Delsarte–Yudin bounds for 60 particles on the sphere S⁶ with the Hertzian repulsion max(0, 1 − r/1.4)^(5/2)

N = 60 classical particles lie on the unit sphere in ℝ⁷, and r is the chord between two. The energy E sums max(0, 1 − r/1.4)^(5/2) over all 1770 pairs, and E₀ is its minimum. Particles may coincide.

Bounds are rounded outwards (lower ones down, upper ones up). Gaps and the slack on the trial come from the printed bounds, and shares of the slack are rounded so that they add up.

Write max(0, 1 − r/1.4)^(5/2) as f(t), with t = x·y = 1 − r²/2. The zonal polynomials of S⁶ are P₁ = t, P₂ = (7t² − 1)/6, P₃ = (3t³ − t)/2, P₄ = (33t⁴ − 18t² + 1)/16, P₅ = (143t⁵ − 110t³ + 15t)/48, … By the addition theorem, each structure factor S_k = 1 + (1/30) Σ_pairs P_k(t) is a sum of squares. For h = Σ c_k P_k,
E = 1800 c₀ − 30 h(1) + Σ_pairs (f − h) + 30 Σ_(k≥1) c_k S_k,
so E₀ ≥ 1800 c₀ − 30 h(1) if h ≤ f and c₁, c₂, … ≥ 0. Numerically f = 0.0151 + 0.0661 P₁ + 0.133 P₂ + 0.159 P₃ + 0.123 P₄ + 0.0677 P₅ + 0.0430 P₆ + 0.0448 P₇ + 0.0406 P₈ + … No coefficient with 1 ≤ k ≤ 20 is below −10⁻⁵.

Linear programs find h, and interval arithmetic proves h ≤ f. The dual optimum (uncertified) gives a particle w partners at each contact point t, and its first negative S_k shows the least degree worth trying next. Up to degree 1 nothing beats h = 0 noticeably.
degree | t (w) with w ≥ 0.01 | f(t) | lower bound | next S_k ≤ −0.002 (k ≤ 14) | seconds
2 | −1 (6.9), 0.113 (52.1) | 0, 0.001 | 0.8 | S₃ = −8.7 | 0.1
3 | −0.418 (26.2), 0.302 (32.8) | 0, 0.01 | 9.51 | S₄ = −1.6 | 0.07
4 | −1 (1.1), −0.324 (29.6), 0.343 (28.3) | 0, 0, 0.014 | 11.882 | S₅ = −0.33 | 0.08
5 | −0.998 (1.1), −0.34 (28.2), 0.295 (24.8), 0.474 (4.9) | 0, 0, 0.009, 0.037 | 12.104 | S₇ = −0.16 | 0.06
7 | −0.985 (1.1), −0.336 (28.3), 0.298 (24.6), 0.469 (4.9) | 0, 0, 0.009, 0.036 | 12.104 | – | 0.06

The best of 300 descents has, numerically, 6 kinds of site (18 + 12 + 12 + 12 + 4 + 2), with t from −1 to 0.557. Its S_k start 0, 0.0055, 0, 0.047, 0, 3.6, 0, 1.1. Its verified energy gives 12.104 ≤ E₀ ≤ 12.328. Relative to the upper bound, the gap is 94% at degree 2, 23% at 3, 3.6% at 4, 1.8% at 5 and 1.8% at 7.

A short certificate is exactly
h = 0.01416 + 0.06276 P₁ + 0.12238 P₂ + 0.13708 P₃ + 0.08659 P₄ + 0.0233 P₅,
with h ≤ f proved on 30 subintervals. It has h(1) = 0.44627 against f(1) = 1, so E₀ ≥ 12.099. Its slack on the trial is 0.229. From unrounded values, the S_k supply 62.2% of that, including S₂ (8.9%) and S₄ (53.3%). The table shares out the rest, assigning the trial's pairs to the nearest local minimum of f − h.
t | P₁, P₂, P₃, P₄, P₅ | f | h | pairs | share of slack
−0.998 | −0.998, 0.995, −0.992, 0.988, −0.983 | 0 | −0.000010 | 30 | 0.1%
−0.34 | −0.34, −0.032, 0.111, −0.04, −0.03 | 0 | −0.000003 | 870 | 27.5%
0.295 | 0.295, −0.065, −0.109, −0.02, 0.04 | 0.008983 | 0.008981 | 734 | 8.5%
0.474 | 0.474, 0.095, −0.077, −0.086, −0.025 | 0.036967 | 0.036966 | 136 | 1.7%

The same h gives E₀ ≥ 0.00708N² − 0.223135N for every N.
N | lower | upper
58 | 10.875 | 11.009
59 | 11.480 | 11.674
60 | 12.099 | 12.328
61 | 12.733 | 13.000
62 | 13.381 | 13.652